Partition function of an Ising antiferromagnet on a 2×3×3 cubic block

Spins σ = ±1 on sites a to r have H = −ΣJσσ′ over 33 bonds.
J = −1: ab, ac, bd, bh, cd, ci, df, dj, ek, fl, gh, gm, hn, ij, io, jl, jp, kl, kq, lr, mn, mo, np, op, oq, pr
J = −2: ag, ce, ef, gi, hj, ik, qr
Bound ln Z at kT = 2.

Bounds are rounded outwards (lower ones down, upper ones up), and the gaps between them come from the printed numbers.

As a trial state, keep only the tree ab, ag, cd, ce, ci, ef, gi, gm, hj, hn, ij, ik, io, jp, kl, kq, qr. Correlations multiply along it, with t₁ = tanh(1/2) = 0.4621 and t₂ = tanh(1) = 0.7616, so the other bonds' J⟨σσ⟩ are: ac via gi, t₁t₂²; bd via agic, t₁³t₂²; bh via agij, t₁²t₂³; df via ce, t₁t₂²; dj via ci, t₁³; ek via ci, t₁t₂²; fl via ecik, t₁²t₂³; gh via ij, t₁t₂²; jl via ik, t₁²t₂; lr via kq, t₁²t₂; mn via gijh, t₁³t₂²; mo via gi, t₁²t₂; np via hj, t₁²t₂; op via ij, t₁³; oq via ik, t₁²t₂; pr via jikq, t₁³t₂². Gibbs–Bogoliubov adds (2t₁³ + 5t₁²t₂ + 4t₁t₂² + 3t₁³t₂² + 2t₁²t₂³)/T to 18 ln 2 + 10 ln cosh(1/2) + 7 ln cosh(1), so ln Z ≥ 17.935. Retuning the tree's correlations gives 21.011, with ij moving most, to −0.999.

If a random tree contains each bond with probability ρ, then H is the mean of tree models with couplings J/ρ, and convexity bounds ln Z from above. With the two trees
ac, bd, bh, cd, dj, ek, fl, gi, gm, hn, ij, io, kl, lr, np, pr, qr
ab, ag, ce, ci, df, ef, gh, hj, ik, jl, jp, kq, mn, mo, op, oq, qr
equally likely, ln Z ≤ 18 ln 2 + 14 ln cosh(1) + 3 ln cosh(2) ≤ 22.525. Weighting all spanning trees by Π|J| makes ρ = |J| times the effective resistance: it runs from about 0.35 on ij to about 0.72 on qr. The unrounded values give 22.382.

Any n sites can hold Σρ ≤ n − 1, and within that limit the best ρ evens out |J|/ρ. Taking the densest part each time, and then contracting it, gives the bonds among a, b, c, d, e, f, g, h, i, j, k, l, with Σ|J| = 26 for eleven tree bonds; then the rest, with Σ|J| = 14 for six tree bonds. So ln Z ≤ 18 ln 2 + 11 ln cosh(13/11) + 6 ln cosh(7/6) ≤ 22.238, whatever the signs.

Splitting Z by the relative signs of some spins merges them into one, which feels the sum of their fields. Each line bounds one branch's ln Z with its own best ρ, after any constant ΣJσσ′/T among the merged spins.
a = i: field −b − 2c − 4g − j − 2k − o; 17 ln 2 + ln cosh(2) + 9 ln cosh(11/9) + 6 ln cosh(7/6) ≤ 22.016
a = −i: field −b + j + 2k + o; 17 ln 2 + 13 ln cosh(14/13) + 3 ln cosh(1) ≤ 19.502
a = i = d: field −2b − 3c − f − 4g − 2j − 2k − o; 16 ln 2 + ln cosh(2) + ln cosh(3/2) + 7 ln cosh(19/14) + 6 ln cosh(7/6) ≤ 21.765
a = i = −d: field −c + f − 4g − 2k − o; 16 ln 2 + ln cosh(2) + 4 ln cosh(9/8) + 9 ln cosh(10/9) + ln cosh(1/2) ≤ 19.352
a = −i = d: field −2b − c − f + 2k + o; 16 ln 2 + 4 ln cosh(9/8) + 8 ln cosh(17/16) + 3 ln cosh(1) ≤ 18.378
a = −i = −d: field c + f + 2j + 2k + o; 16 ln 2 + 6 ln cosh(7/6) + 4 ln cosh(9/8) + 4 ln cosh(1) + ln cosh(1/2) ≤ 18.471
The table sums Z over these branches and those of further splits, giving each its own retuned tree for the lower bound. The spins are picked greedily for the upper bound, in an untimed search. Gaps are relative to ln Z − 18 ln 2, which by enumeration is 8.688.
spins merged | ln Z ≥ | ln Z ≤ | gap | time
ai | 21.050 | 22.094 | 12% | 0.2 s
aid | 21.063 | 21.914 | 9.8% | 0.3 s
aide | 21.078 | 21.753 | 7.8% | 0.6 s
aidel | 21.089 | 21.644 | 6.4% | 1 s
aidelp | 21.113 | 21.457 | 4.0% | 2 s
aidelpm | 21.132 | 21.336 | 2.3% | 3 s
aidelpmq | 21.156 | 21.246 | 1.0% | 4 s

Of 20 rings of 4 bonds, none is frustrated. Enumeration gives the levels −40 (×2), −34 (×6), −32 (×20), −30 (×18), … and ln Z = 21.165. Bethe's choice ρ = 1 gives 18.636, which the bounds already show to be too low. At other temperatures, without branching, ln Z is bounded as follows.
T | tree ≥ | exact | reweighted ≤
8 | 12.77 | 12.91 | 13.21
4 | 13.78 | 14.31 | 15.27
1 | 40.70 | 40.70 | 40.85
1/2 | 80.69 | 80.69 | 80.70